Closed-form bounds for a C₉H₉ radical with one square in the Hubbard model

The molecule is C₉H₉, with the SMILES [CH2]C(=C)C=C1C=CC1=C. Its nine carbons, numbered in that order, have one π orbital each, and the nine bonds are 1–2–3, 4–5–6–7–8–9, 2–4 and 5–8. The Hamiltonian is H = −t Σ hᵢⱼ + U Σ nᵢ↑nᵢ↓, where hᵢⱼ = Σσ (c†ᵢσ cⱼσ + h.c.) hops along a bond. Here t = 1 and U = 3, so energies are in units of t.

We bracket E₀, the lowest energy of this finite lattice model with nine π electrons, from the bond graph and its spectrum. Working figures are rounded, while bounds come from interval arithmetic.

Bounds are rounded outwards (lower ones down, upper ones up), and working figures to the nearest. Gaps and percentages come from the printed bounds, and a percentage after “at least” is rounded down.

The graph is bipartite, with the five atoms 1, 3, 4, 6 and 8 on one sublattice and four on the other, so by Lieb's theorem the ground state has spin 1/2. Its adjacency matrix A has one zero eigenvalue, and the others are ±x, where y = x² solves y⁴ − 9y³ + 22y² − 13y + 2 = 0. So x = 2.3013, 1.7135, 0.7219 and 0.4968. Dropping the repulsion gives E₀ ≥ −2Σx ≥ −10.467.

At half filling the repulsion equals 1.5Σ(nᵢ − 1)². Give each atom all of its repulsion and half of each hop. Its d neighbours act as one orbital with hopping √d/2, so that star's lowest energy is 0.75 − √(0.5625 + d). With three of degree 1, three of degree 2 and three of degree 3, E₀ ≥ −3×0.5000 − 3×0.8508 − 3×1.1375 = −7.4649.

Langer and Mattis's bound splits H − 6.75 by spin, into two copies of Tσ + 0.75Σsᵢ(nᵢσ − ½), where Tσ is one spin's hopping and sᵢ = 2nᵢ,−σ − 1 = ±1 is conserved. With s the diagonal matrix of those signs, each is at least −½tr√(A² + 0.5625 − 0.75(As + sA)). Changing sign on one sublattice reverses only the last term, so by concavity it can be dropped:
E₀ ≥ 6.75 − tr√(A² + 0.5625) ≈ 6.75 − 2(2.4204 + 1.8704 + 1.0410 + 0.8996) − 0.75 = −6.4628, and the certified bound is E₀ ≥ −6.463.

For upper bounds, let the two spins fill the negative levels of −A with opposite staggered potentials ±Δ. At Δ = 1.1, with ω = √(x² + Δ²), each eigenvalue ±x contributes −x²/ω to the hopping energy and Δ/ω to the total staggered moment.

x | eigenvalues | ω | x²/ω | Δ/ω
2.3013 | 2 | 2.5507 | 2.0763 | 0.4313
1.7135 | 2 | 2.0362 | 1.4419 | 0.5402
0.7219 | 2 | 1.3157 | 0.3961 | 0.8361
0.4968 | 2 | 1.2070 | 0.2045 | 0.9114
0.0000 | 1 | 1.1000 | 0.0000 | 1.0000

The hopping energy is −8.2376, and the moment per atom is m = 0.71533. Each atom's double occupancy is (1 − mᵢ²)/4, and uneven moments only lower the total, so this spin-density wave's repulsion is at most 6.75(1 − m²) ≈ 3.2960, and E₀ ≤ −4.941. A self-consistent unrestricted determinant reaches −5.011, with |n↑ − n↓| = 0.82 (1, 3), 0.79 (9), 0.72 (7), 0.71 (6), 0.66 (4), 0.59 (5), 0.58 (8) and 0.50 (2) on the atoms in brackets.

A product of singlets puts the two-electron ground state on 2–3, 4–5, 6–7 and 8–9 (1.5 − √6.25 = −1.0000 each), and leaves one electron on atom 1. The other five bonds average to zero, so E₀ ≤ −4.000.

With the unrestricted determinant, −6.463 ≤ E₀ ≤ −5.011, a gap of 29% of that state's binding energy from separate atoms. A Lanczos vector over 15,876 determinants reaches −5.773, so at least 52% of that gap is on the upper side. Redoing the closed-form constructions at other U gives:

U | E₀ ≥ | ≤ spin-density wave | ≤ product of singlets | gap to the best of these
0.5 | −9.536 | −9.359 | −7.062 | 1.9%
1 | −8.734 | −8.271 | −6.246 | 5.6%
2 | −7.446 | −6.320 | −4.944 | 18%
4 | −5.687 | −3.995 | −3.313 | 42%
8 | −3.740 | −2.178 | −1.888 | 72%
16 | −2.124 | −1.115 | −0.984 | 90%